Ground-state bootstrap of a star of quartic oscillators

On the whole of ℝ⁴, with ħ = 1, H = ½(p_x² + p_y² + p_z² + p_w²) + V and
  V = 0.5(x⁴ + y⁴ + z⁴ + w⁴) − (xw + xy + xz) + (x + y + z + w).
Bound the ground energy E₀ on both sides.

Bounds, including derived ones, are rounded outwards (lower ones down, upper ones up). Widths and growth factors come from the printed numbers, and keep two significant digits.

Expanded, V = 0.5x⁴ + 0.5y⁴ + 0.5z⁴ + 0.5w⁴ − xy − xz − xw + x + y + z + w. The ground state is invariant under (z, w) → (w, z) and (y, z) → (z, y). The partial derivatives of V are
  V_x = 2x³ − y − z − w + 1
  V_y = 2y³ − x + 1
  V_z = 2z³ − x + 1
  V_w = 2w³ − x + 1
Stationarity, ⟨[H, O]⟩ = 0, gives
  O = xp_x: ⟨p_x²⟩ = 2⟨x⁴⟩ − ⟨xy⟩ − ⟨xz⟩ − ⟨xw⟩ + ⟨x⟩
  O = yp_y: ⟨p_y²⟩ = 2⟨y⁴⟩ − ⟨xy⟩ + ⟨y⟩
  O = p_x: 2⟨x³⟩ − ⟨y⟩ − ⟨z⟩ − ⟨w⟩ + 1 = 0
  O = p_y: 2⟨y³⟩ − ⟨x⟩ + 1 = 0
  O = xp_y − yp_x: −2⟨x³y⟩ + 2⟨xy³⟩ − ⟨x²⟩ + ⟨y²⟩ + ⟨yz⟩ + ⟨yw⟩ + ⟨x⟩ − ⟨y⟩ = 0
  O = xp_z − zp_x: −2⟨x³z⟩ + 2⟨xz³⟩ − ⟨x²⟩ + ⟨yz⟩ + ⟨z²⟩ + ⟨zw⟩ + ⟨x⟩ − ⟨z⟩ = 0
So E₀ = ⟨ε⟩, with ε = 1.5x⁴ + 1.5y⁴ + 1.5z⁴ + 1.5w⁴ − 2xy − 2xz − 2xw + 1.5x + 1.5y + 1.5z + 1.5w.

Every state has ⟨O†O⟩ ≥ 0, and the ground state also has ⟨O†[H, O]⟩ ≥ 0, as O cannot lower its energy. For O = ∂_x + W, with a polynomial W, these are ⟨P⟩ ≥ 0 and ⟨N⟩ ≥ 0, where
  P = xV_x + W² − W_x, N = ½V_xx − 2WV_x + 0.5|∇W|², and likewise in the other variables.

From above:
  O = ∂_x + 2.2x + 0.2y + 0.2z + 0.2w: N₁ = −8.8x⁴ − 0.8x³y − 0.8x³z − 0.8x³w + 3x² + 4.4xy + 4.4xz + 4.4xw + 0.4y² + 0.8yz + 0.8yw + 0.4z² + 0.8zw + 0.4w² − 4.4x − 0.4y − 0.4z − 0.4w + 2.48
  O = ∂_y + 0.2x + 2y + 0.1z + 0.1w: N₂ = −0.8xy³ − 8y⁴ − 0.4y³z − 0.4y³w + 0.4x² + 4xy + 0.2xz + 0.2xw + 3y² − 0.4x − 4y − 0.2z − 0.2w + 2.03
  O = ∂_z + 0.2x + 0.1y + 2z + 0.1w: N₃ = −0.8xz³ − 0.4yz³ − 8z⁴ − 0.4z³w + 0.4x² + 0.2xy + 4xz + 0.2xw + 3z² − 0.4x − 0.2y − 4z − 0.2w + 2.03
  O = ∂_w + 0.2x + 0.1y + 0.1z + 2w: N₄ = −0.8xw³ − 0.4yw³ − 0.4zw³ − 8w⁴ + 0.4x² + 0.2xy + 0.2xz + 4xw + 3w² − 0.4x − 0.2y − 0.2z − 4w + 2.03
  −ε − 0.31N₁ − 0.35N₂ − 0.35N₃ − 0.35N₄ + 1.2V_x + 0.94V_y + 0.94V_z + 0.94V_w = 1.228x⁴ + 0.248x³y + 0.248x³z + 0.248x³w + 0.28xy³ + 0.28xz³ + 0.28xw³ + 1.3y⁴ + 0.14y³z + 0.14y³w + 0.14yz³ + 0.14yw³ + 1.3z⁴ + 0.14z³w + 0.14zw³ + 1.3w⁴ + 2.4x³ + 1.88y³ + 1.88z³ + 1.88w³ − 1.35x² − 0.904xy − 0.904xz − 0.904xw − 1.174y² − 0.248yz − 0.248yw − 1.174z² − 0.248zw − 1.174w² − 2.536x − 1.036y − 1.036z − 1.036w + 1.1197
This is −2.8 plus a sum of squares, whose exact Gram matrix has size 15.
Hence E₀ ≤ 2.8.

Give weight 1 to x, y, z and w and weight 2 to each momentum. Both conditions, for all O up to a total weight, and stationarity, for products of two such O, form a semidefinite program in the moments. Its least and greatest ⟨H⟩ bound E₀, and its duals are checked exactly. The width between the bounds is relative to the zero-point energy, E₀ − min V ≈ 4.95.

constraints | free moments | lower | upper | width | seconds
⟨V⟩ with position moments only | 24 | −5.2971 | none | — | 0.02
weight 2, without ⟨O†[H, O]⟩ ≥ 0 | 21 | −0.46 | none | — | 0.04
weight 2 (19 operators) | 32 | −0.46 | 2.08 | 0.51 | 0.07
weight 3 (55 operators) | 107 | −0.3522 | −0.320 | 0.0065 | 2
weight 4 (140 operators) | 246 | −0.343400 | −0.34270 | 1.4×10⁻⁴ | 48

Trial states give E₀ ≤ −0.311 (Hartree product) and E₀ ≤ −0.343331 (15 oscillator states a variable). The bootstrap's upper bound passes the first at weight 3.

With constraints left out at weight 3, each bound's distance from the opposite end of the best interval, [−0.343400, −0.343331], grows by the factor in brackets:

restriction | lower | upper
no O above weight 2 mixes three variables | −0.3522 (×1.0) | −0.320 (×1.0)
⟨O†O⟩ only without momenta | −2.13 (×200) | 0.69 (×44)
⟨O†[H, O]⟩ ≥ 0 only to weight 2, stationarity kept | −0.46 (×13) | 2.08 (×100)
no O of weight 3 acts on x | −0.367 (×2.7) | 0.12 (×20)
no O of weight 3 acts on y, z or w | −0.442 (×11) | 1.13 (×63)

The same constraints bound other means. The further columns are uncertified.

mean of | certified at weight 3 | a loose optimum at weight 2, without ⟨O†[H, O]⟩ ≥ 0 | Hartree product state
x | [−1.024, −1.011] | −1.00 | −1.03
y | [−0.7812, −0.7719] | −0.75 | −0.79
x² | [1.2442, 1.2541] | 1.21 | 1.26
y² | [0.8509, 0.8583] | 0.82 | 0.86
xy | [0.8144, 0.8237] | 0.77 | 0.81
zw | [0.6054, 0.6152] | 0.57 | 0.62
x⁴ | [2.381, 2.405] | 2.29 | 2.40
p_x² | [1.303, 1.316] | 1.25 | 1.34

O = z − w + 0.08xz − 0.08xw + 0.01yz − 0.01yw + 0.2z² − 0.2w² + 0.01x²z − 0.01x²w has zero mean, ⟨O[H, O]⟩ ≤ 0.4234 and ⟨O²⟩ ≥ 0.208, so E₁ − E₀ ≤ 2.036 (diagonalization gives 1.724). The variance of y is at least 0.24, so the dipole sum rule makes its polarizability at least 4 × 0.24² ≥ 0.230. The harmonic approximation min V + ½Σω, with min V ≈ −5.297 and ω ≈ 2.40, 2.56, 2.56, 3.24, gives 0.083, which is provably too high.